Is Seidl's plan optimal for four particles with a Gaussian repulsion?

On a continuous line, the unit cells from x = 0 to 13 have constant densities ρ = A 0.35, B 0.5, C 0.35, D 0.25, E 0.25, F 0.2, G 0.25, H 0.25, J 0.35, K 0.5, L 0.35, M 0.25, P 0.15. Pairs at distance d repel with w = exp(−d²/9). V is the least mean repulsion of any plan, a joint distribution of the 4 positions with density ρ.

Bounds on V are rounded outwards (lower ones down, upper ones up), and percentages come from the printed numbers. Numbers after “at least” are rounded down, and those after “within” up, as is the constant κ.

With ∫xρ = 24.55 and ∫x²ρ ≈ 208.033, the mean d² of a pair is at most (2/3)(208.033 − 602.703/4) ≈ 38.24, which would need a fixed centre of mass. As w is falling and convex in d², V ≥ 0.085.

The running totals of ρ are 0.35, 0.85, 1.2, 1.45, 1.7, 1.9, 2.15, 2.4, 2.75, 3.25, 3.6, 3.85, 4. Seidl's plan puts particles where they reach t, t + 1, t + 2 and t + 3, for t uniform in (0, 1), moving linearly through
t | positions | repulsion, at the unrounded positions
0 | 0, 2.43, 6.4, 9.5 | 1.051
0.15 | 0.43, 2.86, 7, 9.8 | 1.099
0.2 | 0.57, 3, 7.2, 9.9 | 1.118
0.25 | 0.71, 3.2, 7.4, 10 | 1.129
0.35 | 1, 3.6, 7.8, 10.29 | 1.129
0.4 | 1.1, 3.8, 8, 10.43 | 1.118
0.45 | 1.2, 4, 8.14, 10.57 | 1.099
0.6 | 1.5, 4.6, 8.57, 11 | 1.051
0.7 | 1.7, 5, 8.86, 11.4 | 0.991
0.75 | 1.8, 5.25, 9, 11.6 | 0.962
0.85 | 2, 5.75, 9.2, 12 | 0.911
0.9 | 2.14, 6, 9.3, 12.33 | 0.864
1 | 2.43, 6.4, 9.5, 13 | 0.785
Integrating over t gives V ≤ 1.029279. The plan would be optimal if w were convex in d, but w is concave below d ≈ 2.12. The tangent at d = 3.37 stays under w down to 0, and using it on that stretch makes w convex and gives V ≥ 0.991406. The two differ because neighbours come within 2.43.

A plan on cell centres becomes a continuous one, with the same distances, when all particles slide together across their cells. This one gives V ≤ 1.074:
probability | cells | d | repulsion, rounded
0.15 | ACGK | 2, 6, 9, 4, 7, 3 | 0.6412 + 0.0183 + 0.0001 + 0.1690 + 0.0043 + 0.3679 = 1.2008
0.2 | ADHL | 3, 7, 10, 4, 7, 3 | 0.3679 + 0.0043 + 1×10⁻⁵ + 0.1690 + 0.0043 + 0.3679 ≈ 0.9134
0.05 | BDJL | 2, 7, 9, 5, 7, 2 | 0.6412 + 0.0043 + 0.0001 + 0.0622 + 0.0043 + 0.6412 = 1.3533
0.05 | BEJL | 3, 7, 9, 4, 6, 2 | 0.3679 + 0.0043 + 0.0001 + 0.1690 + 0.0183 + 0.6412 = 1.2008
0.1 | BEJM | 3, 7, 10, 4, 7, 3 | 0.3679 + 0.0043 + 1×10⁻⁵ + 0.1690 + 0.0043 + 0.3679 ≈ 0.9134
0.1 | BEKK | 3, 8, 8, 5, 5, 0 | 0.3679 + 0.0008 + 0.0008 + 0.0622 + 0.0622 + 1.0000 = 1.4939
0.15 | BFJM | 4, 7, 10, 3, 6, 3 | 0.1690 + 0.0043 + 1×10⁻⁵ + 0.3679 + 0.0183 + 0.3679 ≈ 0.9274
0.05 | BFKP | 4, 8, 11, 4, 7, 3 | 0.1690 + 0.0008 + 1×10⁻⁶ + 0.1690 + 0.0043 + 0.3679 ≈ 0.7110
0.05 | CCHL | 0, 5, 8, 5, 8, 3 | 1.0000 + 0.0622 + 0.0008 + 0.0622 + 0.0008 + 0.3679 = 1.4939
0.1 | CGKP | 4, 7, 10, 3, 6, 3 | 0.1690 + 0.0043 + 1×10⁻⁵ + 0.3679 + 0.0183 + 0.3679 ≈ 0.9274

For a lower bound, take any plan and round each coordinate up or down at random, independently and without bias, to a mesh of spacing h. That adds a variance of h²/6 on average, so if w″ ≤ κ the repulsion rises by at most κh²/6 for each pair, or κh² in all. Here w″ peaks at d² = 13.5, and κ = 0.0992 suffices. Whatever the plan, each cell's weight goes equally to its ends, giving node occupations m. So for any potential u on the nodes, the rounded plan costs at least the mesh bound, Σmu + min(repulsion − Σu), minimized over all their configurations. For h = 1, with an optimal u rounded:
x = 0, 1, 2, 3, 4, 5, 6, 7, 8, 9, 10, 11, 12, 13: m = 0.175, 0.425, 0.425, 0.3, 0.25, 0.225, 0.225, 0.25, 0.3, 0.425, 0.425, 0.3, 0.2, 0.075; u = 0.287, 0.575, 0.777, 0.706, 0.554, 0.568, 0.582, 0.568, 0.72, 0.791, 0.788, 0.5, 0.213, 0
Rounded down, Σmu is 2.4555 and the minimum is −1.4362, with particles at 1, 3, 7 and 10.

Finer meshes, with upper bounds from sliding plans across cells of side h (the best of which stands for V in gap/V), give
h | nodes | mesh bound | κh², rounded up | V ≥ | V ≤ | gap/V | time
1 | 14 | 1.019 | 0.100 | 0.919 | 1.074 | 15% | 0.02 s
1/2 | 27 | 1.030 | 0.025 | 1.005 | 1.037 | 3.1% | 0.06 s
1/4 | 53 | 1.0286 | 0.0062 | 1.0224 | 1.0307 | 0.81% | 0.4 s
1/8 | 105 | 1.02822 | 0.00155 | 1.02667 | 1.02888 | 0.21% | 4 s

In the finest mesh plan, particles can coincide, and the centre of mass has variance 0.80, against 0.85 in Seidl's. A particle's mean distance to its nearest neighbour, by its cell, is (uncertified)
cell | A | B | C | D | E | F | G | H | J | K | L | M | P
Seidl's plan | 2.47 | 3.12 | 3.05 | 2.59 | 3.05 | 3.45 | 3.05 | 2.59 | 2.47 | 2.89 | 2.47 | 2.59 | 3.15
mesh plan | 2.53 | 3.20 | 2.76 | 2.63 | 3.09 | 3.43 | 3.06 | 2.69 | 2.59 | 2.55 | 2.59 | 2.69 | 3.22

The best of these bounds are 1.02667 ≤ V ≤ 1.02888, so Seidl's plan is too high by at least 0.038%. Changing the range in w = exp(−d²/s), and taking the better of the mesh h = 1/8 and the bounds from Seidl's plan:
s | V ≥ | V ≤ | Seidl's plan | which is
1 | 0.002223 | 0.002224 | 0.002224 | optimal, as the tangent at d = 1.13 leaves w unchanged at all its distances
4 | 0.3252 | 0.3253 | 0.3253 | optimal, as the tangent at d = 2.25 leaves w unchanged at all its distances
25 | 2.2946 | 2.2956 | 2.3368 | too high by at least 1.7%
81 | 4.0217 | 4.0222 | 4.0930 | too high by at least 1.7%